Frustrating spins 1/2 on an 8-site fragment of the simple cubic lattice

All 8 sites have spin s = 1/2. H = Σ J Sᵢ·Sⱼ over 9 bonds:
J = 3 on 1–4, 2–4, 3–5, 3–7, 4–6, 4–8
J = −1 on 5–6, 7–8
J = x on 3–4
As x rises from 0, bound the first point x* at which the ground state's total spin changes.

Bounds are rounded outwards (lower ones down, upper ones up), and the intercepts and slopes of the states' lines are rounded up. Percentages come from the printed bounds.

Write H = A + xB. For x ≤ 0, Lieb–Mattis applies to the sublattices {1,2,5,6,7,8} and {3,4}, of spins 6×1/2 = 3 and 2×1/2 = 1, so S = 2. Let E be the lowest energy with S = 2, and F that of the other 4 sectors. Certified diagonalization (<0.1 s) gives, at x = 0:
S | multiplets | energy ≥ | slope ⟨B⟩ ≤
0 | 14 | −6.069 | −0.077
1 | 28 | −7.173 | −0.047
2 | 20 | −7.829 | 0.083
3 | 7 | −3.458 | −0.142
4 | 1 | 3.999 | 0.251

Split B into solvable pieces:
  S₃·S₄ ≥ −(1/2)×(1/2 + 1) = −0.75
So B ≥ −0.75. By Weyl, F ≥ −7.173 − 0.75x while E's state at x = 0 gives E ≤ −7.828 + 0.083x, so x* ≥ 0.655/0.833 ≥ 0.786.

E and F are concave, so they lie above their chords and below their states' lines ⟨A⟩ + x⟨B⟩. The spin holds while one of E's lines is under F's chords, and has changed once one of F's lines is under E's chords. A coarse scan first finds the spin changed at x = 5, so start there.
x = 5: E ≥ −8.031 with line −7.032 − 0.199x, and F ≥ −8.048 (S = 1) with line −6.515 − 0.306x.
  −7.828 + 0.083x minus F's chord is −0.655 at 0 and 0.635 at 5, so x* ≥ 5×0.655/1.29 ≥ 2.53.
  −6.515 − 0.306x minus E's chord is 1.314 at 0 and −0.014 at 5, so x* ≤ 5×1.314/1.328 ≤ 4.95.
x = 4: E ≥ −7.868 with line −7.359 − 0.127x, and F ≥ −7.767 (S = 1) with line −6.75 − 0.253x.
  [0, 4] is safe: at worst, at 4, −7.867 < −7.767.
  −7.032 − 0.199x minus F's chord is −0.061 at 4 and 0.021 at 5, so x* ≥ 4 + 1×0.061/0.082 ≥ 4.74.
  −6.515 − 0.306x minus E's chord is 0.129 at 4 and −0.014 at 5, so x* ≤ 4 + 1×0.129/0.143 ≤ 4.91.
x = 4.8: E ≥ −7.993 with line −7.105 − 0.184x, and F ≥ −7.987 (S = 1) with line −6.566 − 0.296x.
  [4, 4.8] is safe: at worst, at 4.8, −7.988 < −7.987.
  −7.105 − 0.184x minus F's chord is −0.0012 at 4.8 and 0.023 at 5, so x* ≥ 4.8 + 0.2×0.0012/0.0242 ≥ 4.809.
  −6.566 − 0.296x minus E's chord is 0.0062 at 4.8 and −0.015 at 5, so x* ≤ 4.8 + 0.2×0.0062/0.0212 ≤ 4.859.
x = 4.88: E ≥ −8.008 with line −7.076 − 0.19x, and F ≥ −8.011 (S = 1) with line −6.546 − 0.3x.
  −7.105 − 0.184x minus F's chord is −0.0012 at 4.8 and 0.00808 at 4.88, so x* ≥ 4.8 + 0.08×0.0012/0.00928 ≥ 4.810.
  −6.566 − 0.296x minus E's chord is 0.0062 at 4.8 and −0.00248 at 4.88, so x* ≤ 4.8 + 0.08×0.0062/0.00868 ≤ 4.858.
x = 4.83: E ≥ −7.9979 with line −7.0946 − 0.1869x, and F ≥ −7.9959 (S = 1) with line −6.5585 − 0.2975x.
  [4.8, 4.83] is safe: at worst, at 4.83, −7.997 < −7.996.
  −7.0946 − 0.1869x minus F's chord is −0.001427 at 4.83 and 0.004328 at 4.88, so x* ≥ 4.83 + 0.05×0.001427/0.005755 ≥ 4.842.
  −6.566 − 0.296x minus E's chord is 0.00222 at 4.83 and −0.00248 at 4.88, so x* ≤ 4.83 + 0.05×0.00222/0.0047 ≤ 4.854.

So 4.842 ≤ x* ≤ 4.854. The width is 0.25% of the lower end, and Weyl's bound reached 16% of that end. To first order in x, S = 1 would cross at (−7.173 + 7.829)/(0.083 + 0.047) ≈ 5.05. Classical spins start to cant near 1.20. Further diagonalization finds a ground state with S = 1 at x = 4.87, 5 and 10.